Frustrating spins 1 on a doubly bridged pair of tetrahedra

All 8 sites have spin s = 1. H = Σ J Sᵢ·Sⱼ over 14 bonds:
J = 1 on 1–3, 2–3, 3–4, 3–6, 4–5, 5–6, 5–7, 5–8
J = x on 1–2, 1–4, 2–4, 6–7, 6–8, 7–8
As x rises from 0, bound the first point x* at which the ground state's total spin changes.

Bounds are rounded outwards (lower ones down, upper ones up), and the intercepts and slopes of the states' lines are rounded up. Percentages come from the printed bounds.

Write H = A + xB. For x ≤ 0, Lieb–Mattis applies to the sublattices {1,2,4,6,7,8} and {3,5}, of spins 6×1 = 6 and 2×1 = 2, so S = 4. Let E be the lowest energy with S = 4, and F that of the other 8 sectors. Certified diagonalization (0.1 s) gives, at x = 0:
S | multiplets | energy ≥ | slope ⟨B⟩ ≤
0 | 91 | −7.331 | 1.314
1 | 232 | −8.108 | 2.588
2 | 280 | −8.763 | 3.700
3 | 238 | −9.354 | 4.778
4 | 154 | −9.899 | 5.845
5 | 76 | −6.452 | 5.816
6 | 28 | −2.377 | 5.794
7 | 7 | 2.438 | 5.834
The one sector left out has energy ≥ 7.999.

Split B into solvable pieces, with S(…) summing spins:
  0.5 S(1,2,4)² ≥ 0; likewise S(6,7,8)²
Subtract the squares' s(s+1) terms, 3×2 = 6. So B ≥ −6. By Weyl, F ≥ −9.354 − 6x while E's state at x = 0 gives E ≤ −9.898 + 5.845x, so x* ≥ 0.544/11.845 ≥ 0.0459.

E and F are concave, so they lie above their chords and below their states' lines ⟨A⟩ + x⟨B⟩. The spin holds while one of E's lines is under F's chords, and has changed once one of F's lines is under E's chords. A coarse scan first finds the spin changed at x = 0.5, so start there.
x = 0.5: E ≥ −7.011 with line −9.847 + 5.673x, and F ≥ −8.001 (S = 0) with line −5.999 − 3.999x.
  −9.898 + 5.845x minus F's chord is −0.544 at 0 and 1.0255 at 0.5, so x* ≥ 0.5×0.544/1.5695 ≥ 0.17.
  −5.999 − 3.999x minus E's chord is 3.9 at 0 and −0.9875 at 0.5, so x* ≤ 0.5×3.9/4.8875 ≤ 0.40.
x = 0.3: E ≥ −8.156 with line −9.885 + 5.768x, and F ≥ −8.08 (S = 3) with line −9.19 + 3.704x.
  [0, 0.3] is safe: at worst, at 0.3, −8.154 < −8.080.
  −9.885 + 5.768x minus F's chord is −0.0746 at 0.3 and 1 at 0.5, so x* ≥ 0.3 + 0.2×0.0746/1.0746 ≥ 0.313.
  −9.19 + 3.704x minus E's chord is 0.0772 at 0.3 and −0.327 at 0.5, so x* ≤ 0.3 + 0.2×0.0772/0.4042 ≤ 0.339.
x = 0.35: E ≥ −7.8679 with line −9.8796 + 5.7482x, and F ≥ −7.9341 (S = 2) with line −7.8716 − 0.1784x.
  −9.8796 + 5.7482x minus F's chord is −0.07514 at 0.3 and 0.06637 at 0.35, so x* ≥ 0.3 + 0.05×0.07514/0.14151 ≥ 0.326.
  −9.19 + 3.704x minus E's chord is 0.0772 at 0.3 and −0.0257 at 0.35, so x* ≤ 0.3 + 0.05×0.0772/0.1029 ≤ 0.338.
x = 0.33: E ≥ −7.9829 with line −9.8823 + 5.756x, and F ≥ −7.9704 (S = 3) with line −9.1595 + 3.6037x.
  [0.3, 0.33] is safe: at worst, at 0.33, −7.982 < −7.971.
  −9.8823 + 5.756x minus F's chord is −0.01242 at 0.33 and 0.0664 at 0.35, so x* ≥ 0.33 + 0.02×0.01242/0.07882 ≥ 0.3331.
  −9.1595 + 3.6037x minus E's chord is 0.012621 at 0.33 and −0.030305 at 0.35, so x* ≤ 0.33 + 0.02×0.012621/0.042926 ≤ 0.3359.
x = 0.337: E ≥ −7.9426 with line −9.8814 + 5.7533x, and F ≥ −7.9453 (S = 3) with line −9.152 + 3.5811x.
  −9.8814 + 5.7533x minus F's chord is −0.012411 at 0.33 and 0.0027621 at 0.337, so x* ≥ 0.33 + 0.007×0.012411/0.0151731 ≥ 0.3357.

So 0.3357 ≤ x* ≤ 0.3359. The width is 0.060% of the lower end, and Weyl's bound reached 14% of that end. To first order in x, S = 3 would cross at (−9.354 + 9.899)/(5.845 − 4.778) ≈ 0.511. Classical spins start to cant near 0.333. Further diagonalization finds a ground state with S = 3 at x = 0.337; S = 0 at x = 0.5, 1, 1.5, 2, 3, 5 and 10.